Spectral gap of a quantum graph with ten vertices and 17 wires

The wires are CD, DI, GJ of length 1; AB, AH, DF, EH, HI, IJ of length 2; AC, AE, BE, BJ, CF, EF, FG, GH of length 3. The Hamiltonian is −d²/dx², with ψ continuous and outgoing slopes that add up to zero at each vertex, so λ₁ = 0. Bound the gap λ₂. How far does it rise when two vertices are merged?

Bounds are rounded outwards (lower ones down, upper ones up). Percentages and ratios come from the printed bounds.

No single cut disconnects the graph, so rearrangement compares it with a ring of the same length 39: λ₂ ≥ 4π²/1521 ≥ 0.0259.

From above, take ψ linear on each wire, with A = 6, B = 9, C = −7, D = −7, E = 6, F = −8, G = −3, H = 3, I = −4, J = −1.

wire | ℓ | ∫ψ′² | ∫ψ | ∫ψ²
AB | 2 | 9/2 | 15 | 114
AC | 3 | 169/3 | −3/2 | 43
AE | 3 | 0 | 18 | 108
AH | 2 | 9/2 | 9 | 42
BE | 3 | 3 | 45/2 | 171
BJ | 3 | 100/3 | 12 | 73
CD | 1 | 0 | −7 | 49
CF | 3 | 1/3 | −45/2 | 169
DF | 2 | 1/2 | −15 | 338/3
DI | 1 | 9 | −11/2 | 31
EF | 3 | 196/3 | −3 | 52
EH | 2 | 9/2 | 9 | 42
FG | 3 | 25/3 | −33/2 | 97
GH | 3 | 12 | 0 | 9
GJ | 1 | 4 | −2 | 13/3
HI | 2 | 49/2 | −1 | 26/3
IJ | 2 | 9/2 | −5 | 14
all | 39 | 704/3 | 13/2 | 3419/3

With its mean removed, λ₂ ≤ (704/3)/(3419/3 − (13/2)²/39) = 2816/13663 ≤ 0.2062.

On all such functions, ∫ψ′² − 0.18∫ψ² has the diagonal (1.067, 0.6867, 1.247, 2.26, 0.84, 0.84, 1.247, 1.293, 1.7, 1.473) and the off-diagonals −1.03 for ℓ = 1, −0.56 for ℓ = 2 and −0.4233 for ℓ = 3. Of its pivots 1.07, 0.393, 0.953, 1.15, −0.978, 1.15, 1.09, 1.48, 0.881, 0.710, one is negative, so these functions' gap exceeds 0.18. The rest of a general ψ vanishes at the vertices, adds its energy without a cross term, and costs at least π²/9. By Cauchy–Schwarz, 1/λ₂ ≤ 1/0.18 + 9/π², so λ₂ ≥ 0.1546. Dividing the wires into equal elements, the same two arguments give:

length | nodes | lower | upper | width/upper | time
1 | 32 | 0.1848 | 0.1884 | 1.9% | 3 ms
1/2 | 71 | 0.18533 | 0.18621 | 0.47% | 6 ms
1/4 | 149 | 0.18545 | 0.18567 | 0.12% | 10 ms
1/8 | 305 | 0.185480 | 0.185536 | 0.030% | 80 ms

On a wire of length ℓ, a solution of energy k² is fixed by its end values, which allows an exact count. The number of levels below k² is Σ⌊kℓ/π⌋ plus the number of negative Gaussian pivots of the vertex matrix with diagonal Σ cot kℓ and off-diagonals −1/sin kℓ.

Here every kℓ is below π, so only the pivots count.

k | pivots, A to J | count
0.43068 | 2.29, 0.672, 1.74, 1.92, −8.57, 1.36, 1.95, 2.22, 0.096, 0.016 | 1
0.43069 | 2.29, 0.672, 1.74, 1.92, −8.57, 1.36, 1.95, 2.22, 0.094, −0.011 | 2

The count alone gives 0.1854852 ≤ λ₂ ≤ 0.1854939, and its lower bound is 7.2 times the first one.

Merging is one constraint, so the new gap lies between λ₂ and λ₃. The same count gives λ₃ ≤ 0.2471, and is repeated for eight of the 45 pairs, starting where the trial ψ differs most.

merged | trial ψ at its vertices | new λ₂ ≥ | new λ₂ ≤ | change of midpoint
B with F | 9, −8 | 0.23995 | 0.23996 | +29%
A with D | 6, −7 | 0.24353 | 0.24354 | +31%
A with I | 6, −4 | 0.21201 | 0.21202 | +14%
E with G | 6, −3 | 0.19808 | 0.19809 | +6.8%
C with J | −7, −1 | 0.19090 | 0.19091 | +2.9%
F with I | −8, −4 | 0.19112 | 0.19113 | +3.0%
D with I | −7, −4 | 0.19185 | 0.19186 | +3.4%
G with I | −3, −4 | 0.18571 | 0.18572 | +0.12%

Among these, the largest rise is 31%, for A with D.